How many s, p, d, f and g electrons does Md²²⁺ have?

The mendelevium ion Md²²⁺ has 79 electrons and a fixed nucleus, with H = Σᵢ(−½∇ᵢ² − 101/rᵢ) + W (continuum, nonrelativistic, atomic units), where W sums 1/rᵢⱼ over 3081 pairs. Let n count the electrons with orbital angular momentum l. Bound ⟨n⟩ in an exact ground state, of energy E.

Bounds are rounded outwards (lower ones down, upper ones up). The gap and percentages come from the printed numbers.

The Hartree–Fock determinant [Xe] 4f¹⁴ 5d¹⁰ 5f ²F° gives E ≤ −31869. So for any number t, a lower bound L on H + tn gives, in the ground state, t⟨n⟩ ≥ L − E ≥ L + 31869. Smearing the 79 electrons to Gaussians of width s lowers their repulsion, and their difference from a screening charge (charges q shaped like exp(−r²/a²)) has a positive Coulomb energy. Dropping that square gives Onsager's inequality W ≥ Σᵢu(rᵢ) − D, with u(r) = maxₛ[Σq erf(r/√(a² + s²))/r − 1/(√(2π)s)] and D = ΣΣqq′/√(π(a² + a′²)). That leaves independent electrons, whose lowest levels we add up. At t = 0, (q, a) = (3.2, 0.019), (13.1, 0.068), (32.6, 0.2), (29.8, 0.5) gives D ≤ 10710.92 (the unrounded sum of self-energies near 215, 1007, 2120, 709 and cross terms near 670, 586, 215, 2281, 873, 2036). At a few radii, with one term for each Gaussian and the smeared electron's self-energy last, adding the terms as rounded:

r | best s | u(r) | screened charge 101 − ru
0.01 | 0.011 | 154 + 213 + 183 + 67 − 36 = 581 | 95.2
0.03 | 0.016 | 97 + 199 + 182 + 67 − 25 = 520 | 85.4
0.1 | 0.034 | 32.0 + 122.8 + 167.6 + 66.2 − 11.7 = 376.9 | 63.3
0.3 | 0.082 | 10.7 + 43.7 + 103.3 + 59.4 − 4.9 = 212.2 | 37.3
1 | 0.33 | 3.20 + 13.10 + 32.59 + 29.26 − 1.21 = 76.94 | 24.1

Lower bounds on the filled levels of −½∇² − 101/r + u are 1s² −4534.53, 2s² −823.96, 2p⁶ −802.38, 3s² −231.12, 3p⁶ −219.91, 3d¹⁰ −198.39, 4s² −76.44, 4p⁶ −70.97, 4d¹⁰ −60.57, 4f¹⁴ −46.03, 5s² −31.35, 5p⁶ −28.96, 5d¹⁰ −24.58, 5f −18.95, so E ≥ −21626.89 − 10710.92 ≥ −32338. That gap, 469 or 1.5% of the upper bound's size, gets divided by t, so t can't be small, while a large t distorts the atom.

The term tn shifts every level of one l by t, so t > 0 bounds the count from below and t < 0 from above. Each time the screening is refitted and the levels are refilled. An l that the determinant leaves empty is only lowered. The table has the best t of a round series, and, if that gives information, a smaller and a larger one.

l | t | L | count
s | 100 | −31597 | ≥ 2.7
s | 200 | −30997 | ≥ 4.3
s | 500 | −29765 | ≥ 4.2
s | −30 | −32766 | ≤ 29.9
s | −70 | −33813 | ≤ 27.8
s | −150 | −37170 | ≤ 35.4
p | 100 | −30754 | ≥ 11.1
p | 200 | −29554 | ≥ 11.5
p | 500 | −27643 | ≥ 8.4
p | −20 | −32902 | ≤ 51.7
p | −50 | −34001 | ≤ 42.7
p | −100 | −36377 | ≤ 45.1
d | 20 | −31882 | ≥ −0.7 (no information)
d | 50 | −31309 | ≥ 11.2
d | 100 | −30798 | ≥ 10.7
d | −20 | −32977 | ≤ 55.4
d | −50 | −34178 | ≤ 46.2
d | −100 | −36776 | ≤ 49.1
f | 20 | −32056 | ≥ −9.4 (no information)
f | 50 | −31794 | ≥ 1.5
f | 100 | −31794 | ≥ 0.7
f | −20 | −32816 | ≤ 47.4
f | −50 | −33803 | ≤ 38.7
f | −100 | −35995 | ≤ 41.3
g | −20 | −32463 | ≤ 29.7
g | −50 | −33070 | ≤ 24.1
g | −100 | −34927 | ≤ 30.6

With the s levels raised by 200, (q, a) = (3.1, 0.019), (12.1, 0.065), (32, 0.19), (31.5, 0.51) gives D ≤ 10555.91 and, per electron, the lower bounds 1s² −4338.16, 2p⁶ −805.33, 2s² −626.93, 3p⁶ −222.47, 3d¹⁰ −201.07, 4p⁶ −72.94, 4d¹⁰ −62.57, 4f¹⁴ −48.09, 3s² −33.65, 5p⁶ −29.71, 5d¹⁰ −25.28, 5f⁵ −19.56, so H + tn ≥ −20440.44 − 10555.91 ≥ −30997. Compared with t = 0, the filling has 4 more in 5f, with 2 fewer in 4s and 2 fewer in 5s. Hence the s count is ≥ (−30997 + 31869)/200 ≥ 4.3.

With the p levels lowered by 50, (q, a) = (4.5, 0.023), (17.4, 0.086), (39.4, 0.26), (17.1, 1.1) gives D ≤ 9883.19 and, per electron, the lower bounds 1s² −4548.13, 2p⁶ −865.15, 2s² −837.03, 3p⁶ −282.56, 3s² −243.85, 3d¹⁰ −211.12, 4p⁶ −132.04, 4s² −87.49, 5p⁶ −86.88, 4d¹⁰ −71.80, 6p⁶ −69.60, 7p⁶ −61.87, 8p⁶ −58.01, 4f⁹ −57.62, so H + tn ≥ −24117.44 − 9883.19 ≥ −34001. Compared with t = 0, the filling has 6 more in 6p, 6 more in 7p and 6 more in 8p, with 5 fewer in 4f, 2 fewer in 5s, 10 fewer in 5d and 1 fewer in 5f. Hence the p count is ≤ (−34001 + 31869)/(−50) ≤ 42.7.

With the f levels raised by 50, (q, a) = (3.4, 0.02), (14.7, 0.071), (22.9, 0.2), (37.4, 0.55) gives D ≤ 9527.55 and, per electron, the lower bounds 1s² −4558.83, 2s² −848.17, 2p⁶ −826.34, 3s² −254.04, 3p⁶ −243.08, 3d¹⁰ −222.16, 4s² −90.92, 4p⁶ −85.64, 4d¹⁰ −75.80, 5s² −37.21, 5p⁶ −34.70, 5d¹⁰ −30.12, 6s² −18.86, 6p⁶ −17.72, 5g⁷ −17.70, so H + tn ≥ −22265.64 − 9527.55 ≥ −31794. Compared with t = 0, the filling has 7 more in 5g, 2 more in 6s and 6 more in 6p, with 14 fewer in 4f and 1 fewer in 5f. Hence the f count is ≥ (−31794 + 31869)/50 ≥ 1.5.

Taking the best rows, and that each count lies between 0 and 79:

l | determinant | certified
s | 2 + 2 + 2 + 2 + 2 | 4.3 to 27.8
p | 6 + 6 + 6 + 6 | 11.5 to 42.7
d | 10 + 10 + 10 | 11.2 to 46.2
f | 14 + 1 | 1.5 to 38.7
g | 0 | 0.0 to 24.1

The lower bounds account for 28.5 of the 79 electrons, or 36%. The table shows a positive mean count for s, p, d and f, and leaves that open for g.